Cutting ovalene into fragments: lower bounds in the Hubbard model

The molecule is C₃₂H₁₄, with the SMILES c1cc2ccc3cc4ccc5ccc6ccc7cc8ccc1c1c2c3c2c4c5c6c7c2c81. Its 32 carbons, numbered in that order, have one π orbital each, and the 41 bonds are 1–2–…–32, 1–22, 3–24, 6–25, 8–27, 11–28, 14–29, 17–30, 19–32, 23–32 and 26–31. The Hamiltonian is H = −t Σ hᵢⱼ + U Σ nᵢ↑nᵢ↓, where hᵢⱼ = Σσ (c†ᵢσ cⱼσ + h.c.) hops along a bond. Here t = 1 and U = 2, so energies are in units of t.

We bound E₀, the lowest energy of this finite lattice model with 32 π electrons, using interacting pieces of at most six atoms.

Bounds are rounded outwards (lower ones down, upper ones up), unless marked “about”. Gaps and percentages come from the printed numbers.

From above, the best determinant found gives −30.497 and a matrix-product state of bond dimension 300 gives E₀ ≤ −32.057, with a hopping energy of −44.2. For a lower bound, put xᵢ = nᵢ − 1 and qᵢ = xᵢ²/2. Since Σxᵢ = 0, the on-site terms equal 2Σqᵢ. If H is cut into pieces, E₀ is at least the sum of their lowest eigenvalues, each taken over all electron numbers N and spins S (Anderson's bound).

Start with the hexagons. Each term is shared equally among those of the 10 pieces that contain it. Like pieces share a row.

piece | how many | N, S | energy ≥
−(h₁₂ + h₁,₂₂ + h₂₃) − (1/2)(h₃,₂₄ + h₂₂,₂₃ + h₂₃,₂₄) + 2(q₁ + q₂) + q₃ + q₂₂ + (2/3)(q₂₃ + q₂₄) | 6 | 6, 0 | −4.435
−(h₆₇ + h₇₈) − (1/2)(h₆,₂₅ + h₈,₂₇ + h₂₅,₂₆ + h₂₆,₂₇) + q₆ + q₈ + 2q₇ + (2/3)(q₂₅ + q₂₆ + q₂₇) | 2 | 6, 0 | −4.013
−(1/2)(h₂₃,₂₄ + h₂₃,₃₂ + h₂₄,₂₅ + h₂₅,₂₆ + h₂₆,₃₁ + h₃₁,₃₂) + (2/3)(q₂₃ + q₂₄ + q₂₅ + q₂₆ + q₃₁ + q₃₂) | 2 | 6, 0 | −3.091

So E₀ ≥ −6×4.435 − 2×4.013 − 2×3.091 = −40.818. The pieces' ground states disagree: ⟨h₂₃,₂₄⟩ is 1.30 in {23, 24, 25, 26, 31, 32} but 1.55 in {1, 2, 3, 22, 23, 24} (the symmetry-averaged trial state has 1.05). Moving a little of a term to the piece where it contributes the higher energy raises the sum.

The next table tunes the shares, then adds a free-electron piece that spans the whole graph (its minimum is −Σ|one-electron levels|), and then lets overlapping pieces trade terms Sᵢ·Sⱼ, xᵢxⱼ and longer hops that cancel in the sum.

pieces | how many | atoms in each | equal | tuned | free piece | trades | gap/hopping energy | seconds
bonds | 41 | 2 | −67.59 | −67.55 | −43.03 | −43.03 | 25% | 0.6
stars (an atom and its neighbours) | 32 | 3–4 | −40.43 | −37.10 | −36.79 | −36.74 | 11% | 1.1
connected triples | 68 | 3 | −46.41 | −44.19 | −39.12 | −39.03 | 16% | 2.4
hexagons | 10 | 6 | −40.82 | −40.51 | −37.40 | −37.14 | 12% | 7.5
connected sets of four | 132 | 4 | −46.59 | −36.98 | −36.64 | −35.73 | 8.3% | 16
bonds with all their neighbours | 41 | 4–6 | −40.54 | −36.58 | −36.21 | −34.20 | 4.8% | 37

For the bonds with all their neighbours, the three steps remove 47%, 4% and 24% of the equal shares' gap. The stars end above the hexagons, although the latter have up to six atoms. Without the free piece, the tuned bonds do worse than simply dropping U, which gives about −46.50.

Here is a whole certificate on the bonds with all their neighbours, with the shares from the column “tuned” rounded. 15 pieces are left with no terms. Copies are images under the symmetries of H. A piece's slack is its mean in the symmetry-averaged trial state less its bound.

piece | copies | N, S | energy ≥ | slack
−0.5h₁₂ − 0.7h₂₃ − 0.25(h₃₄ + h₃,₂₄) + 0.4q₁ + 1.5q₂ + 0.95q₃ + 0.05q₄ − 0.05q₂₄ | 4 | 4, 0 or 6, 0 | −1.587 | 0.167
−0.3h₁,₂₂ − 0.65h₂₀,₂₁ − 0.75h₂₁,₂₂ − 0.25h₂₂,₂₃ + 0.1q₁ + 0.55q₂₀ + 1.8q₂₁ + 1.05q₂₂ − 0.05q₂₃ | 4 | 4, 0 or 6, 0 | −1.819 | 0.183
−0.35(h₃,₂₄ + h₂₃,₂₄) − 0.2h₆,₂₅ − 0.65h₂₄,₂₅ − 0.25h₂₅,₂₆ − 0.05q₆ + 1.45q₂₄ + 1.25q₂₅ + 0.05q₂₆ | 4 | tie, 4 to 8 electrons | −1.505 | 0.237
−0.15(h₃,₂₄ + h₂₂,₂₃ + h₂₃,₃₂ + h₂₄,₂₅) − 0.3h₂₃,₂₄ + 0.6(q₂₃ + q₂₄) | 2 | tie, 4 to 8 electrons | −0.776 | 0.107
−0.35h₄₅ − 0.75h₅₆ − 0.6h₆₇ − 0.4h₆,₂₅ + 0.15q₄ + 1.45q₅ + 1.4q₆ + 0.5q₇ − 0.1q₂₅ | 4 | 4, 0 or 6, 0 | −1.887 | 0.235
−0.25(h₅₆ + h₆,₂₅) − 0.35h₆₇ − 0.05h₇₈ + 0.7q₆ + 0.5q₇ − 0.05q₈ | 4 | tie, 4 to 6 electrons | −0.817 | 0.097
−0.15h₆,₂₅ − 0.2h₂₄,₂₅ − 0.45h₂₅,₂₆ − 0.3h₂₆,₂₇ − 0.25h₂₆,₃₁ + 0.05(q₂₄ + q₂₇) + 0.8q₂₅ + 0.95q₂₆ | 4 | 6, 0 | −1.161 | 0.178

So E₀ ≥ −4×1.587 − 4×1.819 − 4×1.505 − 2×0.776 − 4×1.887 − 4×0.817 − 4×1.161 = −36.656. The slacks of all copies add up to 4.602, which is this certificate's gap up to rounding, and 21% of that lies in the piece on {3, 6, 23, 24, 25, 26} and its images. The best entry in the table of all the cuts gives −34.20 ≤ E₀ ≤ −32.057.